Casimir bounds for Cu₆Mn₅ as an 11-site fragment of the face-centred cubic lattice

Sites 1, 3, 5, 7, 9, 10 are Cu²⁺ (s = 1/2); sites 2, 4, 6, 8, 11 are Mn²⁺ (s = 5/2). H = Σ J Sᵢ·Sⱼ over 20 bonds (model values, cm⁻¹):
J = 60 on 3–5, 3–9, 3–10, 5–9, 5–10, 9–10
J = 20 on 1–2, 2–3, 2–5, 3–8, 4–5, 4–9, 5–6, 6–10, 7–8, 8–9, 9–11, 10–11
J = 3 on 2–6, 8–11
Bound E₀, the lowest of its 497,664 energies, by splitting H into solvable pieces.

Bounds, including those in the coupled state's steps, are rounded outwards (lower ones down, upper ones up). Gaps, the slack and its shares come from the printed numbers.

If H is a sum of pieces, E₀ is at least the sum of their lowest eigenvalues. S(A) sums the spins on the sites A, so S(A)² = Σ s(s+1) + 2Σ Sᵢ·Sⱼ. Two such spins of sizes a and b, coupled to c (written a ⊗ b → c), have S(A)·S(B) = [c(c+1) − a(a+1) − b(b+1)]/2. Images are under (1 7)(2 8)(5 9)(6 11).

Minimizing each bond, E₀ ≥ −12×20×(1/2)×(5/2 + 1) − 2×3×(5/2)×(5/2 + 1) − 6×60×(1/2)×(1/2 + 1) = −742.5. That would need S₅·S(2,3,4,6,9,10) = −3×1.75 − 3×0.75 = −7.5, below its minimum −5.

A star is a site with some of its neighbours. A linear program shares the couplings among stars:
  20 S₅·S(2,3,4,6,9,10) ≥ −20×(1/2)×(9 + 1) = −100; likewise S₉·S(3,4,5,8,10,11)
  4 S₃·S(2,5,8,9,10) ≥ −4×(1/2)×(13/2 + 1) = −15
  20 S₁₀·S(3,5,6,9,11) ≥ −20×(1/2)×(13/2 + 1) = −75
  13 S₃·S(2,5,9,10) ≥ −13×(1/2)×(4 + 1) = −32.5; likewise S₃·S(5,8,9,10)
  3 S₂·S(1,3,6) ≥ −3×(5/2)×(7/2 + 1) = −33.75; likewise S₈·S(3,7,11)
  10 S₅·S(3,9,10) ≥ −10×(1/2)×(3/2 + 1) = −12.5; likewise S₉·S(3,5,10)
  10 S₁₀·S(3,5,9) ≥ −10×(1/2)×(3/2 + 1) = −12.5
  17 S₁·S₂ ≥ −17×(1/2)×(5/2 + 1) = −29.75; likewise S₇·S₈
Pairs in several pieces get their full J: 17 + 3 = 20 on 1–2; 13 + 4 + 3 = 20 on 2–3; 20 + 2×13 + 10 + 4 = 60 on 3–5, 3–10; 2×20 + 2×10 = 60 on 5–9, 5–10 (and pairs equivalent by symmetry). So E₀ ≥ −2×100 − 15 − 75 − 2×32.5 − 2×33.75 − 2×12.5 − 12.5 − 2×29.75 = −519.5. No weights do better: ⟨Sᵢ·Sⱼ⟩ = −1.75 on 1–2, 7–8; −1.25 on 2–3, 2–5, 3–8, 4–5, 4–9, 5–6, 6–10, 8–9, 9–11, 10–11; −8.25 on 2–6, 8–11; −0.25 on 3–5, 3–9, 5–10, 9–10; −0.75 on 3–10, 5–9 obeys all such inequalities at this energy. But it makes S(2,5,6)² = 18.25 + 2×(−2×1.25 − 8.25) = −3.25, below its minimum 0.75.

Adding triangles and tetrahedra:
  17 S₅·S(2,3,4,6,9,10) ≥ −17×(1/2)×(9 + 1) = −85; likewise S₉·S(3,4,5,8,10,11)
  17 S₃·S(2,5,8,9,10) ≥ −17×(1/2)×(13/2 + 1) = −63.75
  20 S₁₀·S(3,5,6,9,11) ≥ −20×(1/2)×(13/2 + 1) = −75
  3 S₃·S(2,5,8,9) ≥ −3×(1/2)×(6 + 1) = −10.5
  11.5 S(3,5,9,10)² ≥ 0
  1.5 S(2,5,6)² ≥ 1.5×(1/2)×(3/2) = 1.125; likewise S(8,9,11)²
  1.5 S(4,5,9)² ≥ 1.5×(3/2)×(5/2) = 5.625
  20 S₁·S₂ ≥ −20×(1/2)×(5/2 + 1) = −35; likewise S₇·S₈
Pairs in several pieces get their full J: 17 + 3 = 20 on 2–3, 2–5, 4–5, 5–6; 23 + 2×17 + 3 = 60 on 3–5, 5–9; 23 + 20 + 17 = 60 on 3–10, 5–10 (and pairs equivalent by symmetry). Subtract the squares' s(s+1) terms, 52×0.75 + 7.5×8.75 = 104.625. So E₀ ≥ −2×85 − 63.75 − 75 − 10.5 + 2×1.125 + 5.625 − 2×35 − 104.625 = −486. Bicliques such as S(2,10)·S(3,5,6) gain nothing.

S(A)², S(B)² and S(A)·S(B) commute, so mixed pieces are solvable too, bonded or not:
  10 S₅·S(2,3,6,10) + 1.5 S(2,3,6,10)² is least at 1/2 ⊗ 1 → 1/2: 10×(−1) + 1.5×2 = −7 [2 images]
  10 S(2,10)·S(3,5) − 1.5 S(2,10)² + 20 S(3,5)² is least at 3 ⊗ 1 → 2: 10×(−4) − 1.5×12 + 20×2 = −18 [2 images]
  10 S(3,6)·S(5,10) − 1.5 S(3,6)² + 20 S(5,10)² is least at 3 ⊗ 1 → 2: 10×(−4) − 1.5×12 + 20×2 = −18 [2 images]
  20 S₄·S(5,9) + 30 S(5,9)² is least at 5/2 ⊗ 1 → 3/2: 20×(−3.5) + 30×2 = −10
  20 S₁·S₂ ≥ −20×(1/2)×(5/2 + 1) = −35; likewise S₇·S₈
  7 S₂·S₃ ≥ −7×(1/2)×(5/2 + 1) = −12.25; likewise S₃·S₈
  14 S₃·S₁₀ ≥ −14×(1/2)×(1/2 + 1) = −10.5
  7 S₆·S₁₀ ≥ −7×(1/2)×(5/2 + 1) = −12.25; likewise S₁₀·S₁₁
Pairs in several pieces get their full J: 10 + 7 + 3 = 20 on 2–3, 6–10; 2×10 = 20 on 2–5, 5–6; 3 − 3 = 0 on 2–10, 3–6; 40 + 2×10 = 60 on 3–5, 5–10; 14 + 4×10 + 2×3 = 60 on 3–10 (and pairs equivalent by symmetry). Subtract the squares' s(s+1) terms, 220×0.75 = 165. So E₀ ≥ −2×7 − 2×18 − 2×18 − 10 − 2×35 − 2×12.25 − 10.5 − 2×12.25 − 165 = −390.5.

Any state's mean energy bounds E₀ from above. A collinear state with 2, 4, 8, 10 down frustrates 3–5, 3–9, 5–6, 5–9, 9–11 and gives −10×25 − 2×18.75 − 3×15 + 3×15 + 2×25 = −237.5. In a coupled state Sᵢ acts as gᵢS(A) (projection theorem), with g = 1 at first. Joining A to B adds the energy K times the product S(A)·S(B), where K = Σ J gᵢgⱼ over the bonds between them:
  Align S(3,6,11) to 11/2: g = 1/11 for s = 1/2 and 5/11 for s = 5/2.
  Align S(5,9) to 1: g = 1/2, inner bonds 60×0.25 = 15.
  S₁ with S₂, 1/2 ⊗ 5/2 → 2: product (6 − 0.75 − 8.75)/2 = −1.75, K = 20, energy −35; g scales by (0.75 − 1.75)/6 = −1/6 and 7/6.
  S₇ with S₈, 1/2 ⊗ 5/2 → 2: product (6 − 0.75 − 8.75)/2 = −1.75, K = 20, energy −35; g scales by (0.75 − 1.75)/6 = −1/6 and 7/6.
  S(1,2) with S₁₀, 2 ⊗ 1/2 → 5/2: product (8.75 − 6 − 0.75)/2 = 1, K = 0, energy 0; g scales by (6 + 1)/8.75 = 4/5 and 1/5.
  S(1,2,10) with S(7,8), 5/2 ⊗ 2 → 9/2: product (24.75 − 8.75 − 6)/2 = 5, K = 0, energy 0; g scales by (8.75 + 5)/24.75 = 5/9 and 4/9.
  S(1,2,7,8,10) with S(3,6,11), 9/2 ⊗ 11/2 → 2: product (6 − 24.75 − 35.75)/2 = −27.25, K = 2×20×(1/11)×(14/27) + 2×3×(5/11)×(14/27) + 60×(1/11)×(1/9) + 2×20×(1/9)×(5/11) = 160/27, energy −4360/27; g scales by (24.75 − 27.25)/6 = −5/12 and 17/12.
  S(1,2,3,6,7,8,10,11) with S₄, 2 ⊗ 5/2 → 9/2: product (24.75 − 6 − 8.75)/2 = 5, K = 0, energy 0; g scales by (6 + 5)/24.75 = 4/9 and 5/9.
  S(1,2,3,4,6,7,8,10,11) with S(5,9), 9/2 ⊗ 1 → 7/2: product (15.75 − 24.75 − 2)/2 = −5.5, K = 2×20×(−70/729)×(1/2) + 2×60×(17/297)×(1/2) + 2×20×(1/2)×(5/9) + 2×20×(85/297)×(1/2) + 2×60×(−5/243)×(1/2) > 17.11435, energy < −94.1289.
So E₀ ≤ 15 − 2×35 − 4360/27 − 94.1289 < −310.61, with S = 7/2.

method | certified E₀ | relative gap to −327.99
20 bonds | ≥ −742.50 | 126%
+ 197 stars | ≥ −519.50 | 58%
+ 12 triangles and tetrahedra | ≥ −486.00 | 48%
+ 28 bicliques | ≥ −486.00 | 48%
14 pieces as above | ≥ −390.50 | 19%
best mixed pieces found on pairs, ≤ 6 connected sites, stars or bicliques (0.5 s) | ≥ −362.72 | 11%
SDP, ⟨O†O⟩ ≥ 0 for O linear in the spins (31 moments, <0.1 s) | ≥ −533.09 | 63%
SDP, O quadratic (662 moments, 0.4 s) | ≥ −335.60 | 2.3%
collinear | ≤ −237.50 | 28%
coupled | ≤ −310.61 | 5.3%
matrix-product state (80 multiplets kept, S = 9/2, 2 s) | ≤ −327.99 | 0

Uncertified ⟨Sᵢ·Sⱼ⟩, averaged over images, in the matrix-product state (coupled state in brackets): −1.74 (−1.75) on 1–2, −1.25 (−1.28) on 2–3, −0.45 (0.26) on 2–5, −5.68 (−6.42) on 2–6, −0.08 (−0.16) on 3–5, −0.31 (−0.28) on 3–10, −1.37 (−1.53) on 4–5, −0.60 (−0.79) on 5–6, 0.12 (0.25) on 5–9, −0.04 (0.06) on 5–10, −1.29 (−1.38) on 6–10. The last split's slack, −327.99 + 390.5 = 62.51, divides among its pieces by how far their means in that state (from unrounded correlations) exceed their minima:
piece | mean | minimum | share with images
10 S(2,10)·S(3,5) − 1.5 S(2,10)² + 20 S(3,5)² | −11.2 | −18 | 22%
10 S(3,6)·S(5,10) − 1.5 S(3,6)² + 20 S(5,10)² | −12.3 | −18 | 18%
10 S₅·S(2,3,6,10) + 1.5 S(2,3,6,10)² | −2.0 | −7 | 16%
20 S₄·S(5,9) + 30 S(5,9)² | −2.5 | −10 | 12%
7 S₂·S₃ | −8.8 | −12.25 | 11%
7 S₆·S₁₀ | −9.0 | −12.25 | 10%
14 S₃·S₁₀ | −4.4 | −10.5 | 10%
20 S₁·S₂ | −34.71 | −35 | 1%